A one-dimensional cluster ABC with contact forces

The real line holds one particle A of mass 1, one particle B of mass 9 and a fixed centre C. H = Σpᵢ²/2mᵢ + Σgᵢⱼδ(xᵢ − xⱼ) over three pairs (ħ = 1), where g(AB) = 2, g(AC) = −4 and g(BC) = −1. Is ABC stable, and where is the bottom E of its spectrum?

Decimal bounds, including those on the margin of stability, are rounded outwards (lower ones down, upper ones up). Percentages come from the printed bounds.

A pair of reduced mass μ has the cusp exp(−κ|x|), with κ = −μg: κ(AB) = −2 × 9/10 = −9/5, κ(AC) = 4 × 1 = 4 and κ(BC) = 1 × 9 = 9. So AC is bound at −½ × 4 × 4 = −8 and BC is bound at −½ × 9 × 1 = −9/2.

Share each particle's kinetic energy equally among its attractive pairs (one for A, one for B), which then have reduced masses μ(AC) = 1 and μ(BC) = 9. Dropping the AB repulsion leaves E ≥ −Σμg²/2 = −25/2 = −12.5000.

Barta: E is at least the least Hψ/ψ of any positive ψ. The product ψ of the three cusps cancels every δ, and decays in each gap at the rate a = Σκ of the pairs spanning it. With vᵢ = −∂ᵢ ln ψ/mᵢ, the three orderings up to reflection have
ordering | a | v | Hψ/ψ = −Σ½mv² | probability
ABC | 11/5, 13 | −11/5, −6/5, 0 | −121/50 − 162/25 = −89/10 | 9/28
ACB | 11/5, 36/5 | −11/5, 0, 4/5 | −121/50 − 72/25 = −53/10 | 65/112
BAC | 36/5, 13 | −4/5, −29/5, 0 | −72/25 − 841/50 = −197/10 | 11/112
The least value, in BAC, proves E ≥ −197/10 = −19.7000. The probabilities go as 1/Πa, and averaging gives E ≤ −551/70 ≤ −7.8714.

The v need not be a gradient. Squaring ∂ᵢ + mᵢvᵢ proves E ≥ −max Σ½mv² whenever the separation speeds of two neighbours, before and after their exchange, add up to at least −2g: −4 for AB, 8 for AC and 2 for BC. The centre C keeps v = 0. The optimum rounds to this, with v reversed and negated in mirror images.
ordering | v | Σ½mv²
ABC | −1.48, −1.33, 0 | 9.05525
ACB | −3.75, 0, 0.67 | 9.0513
BAC | −0.1, −4.25, 0 | 9.07625
In ACB, for instance, AC has 3.75 + 4.25 = 8 with CAB and CB has 0.67 + 1.33 = 2 with ABC. Hence E ≥ −9.07625.

For an upper bound, let the rate in a gap depend freely on the two groups that it separates: a = 2.8 for A–BC, 6.5 for B–AC and 11.7 for C–AB.
ordering | probability, rounded to sum to 1 | v | Σ½mv² | contacts Σga
ABC | 0.3095 | −2.8, −89/90, 0 | 8.321 | 5.6 − 11.7 = −6.1
ACB | 0.5572 | −2.8, 0, 13/18 | 6.267 | −11.2 − 6.5 = −17.7
BAC | 0.1333 | −13/18, −5.2, 0 | 15.87 | 13 − 46.8 = −33.8
The unrounded entries give E ≤ −8.0734, and sums of 3, 8 and 24 such functions give −8.1651, −8.2497 and −8.2720 (0.56 s).

Against E ≤ −8.2720, relative gaps are 51% for shared kinetic energy, 138% for Barta and 9.5% for the unrounded v, whose bound is −9.0605 (6 ms). Dropping the AB repulsion lowers that to −12.500. Uncertified, the optimum's multipliers (and the trial state) give probability 0.459 (0.534) to ACB, 0.206 (0.274) to ABC and 0.335 (0.192) to BAC, while ⟨δ⟩ is 0.61 (1.40) for AB, 3.45 (3.26) for AC and 5.53 (6.28) for BC.

Thresholds are −8 for B + AC, −9/2 for A + BC and 0 for C + AB. So ABC is stable, by at least 0.2720 and at most 1.0605, against B + AC.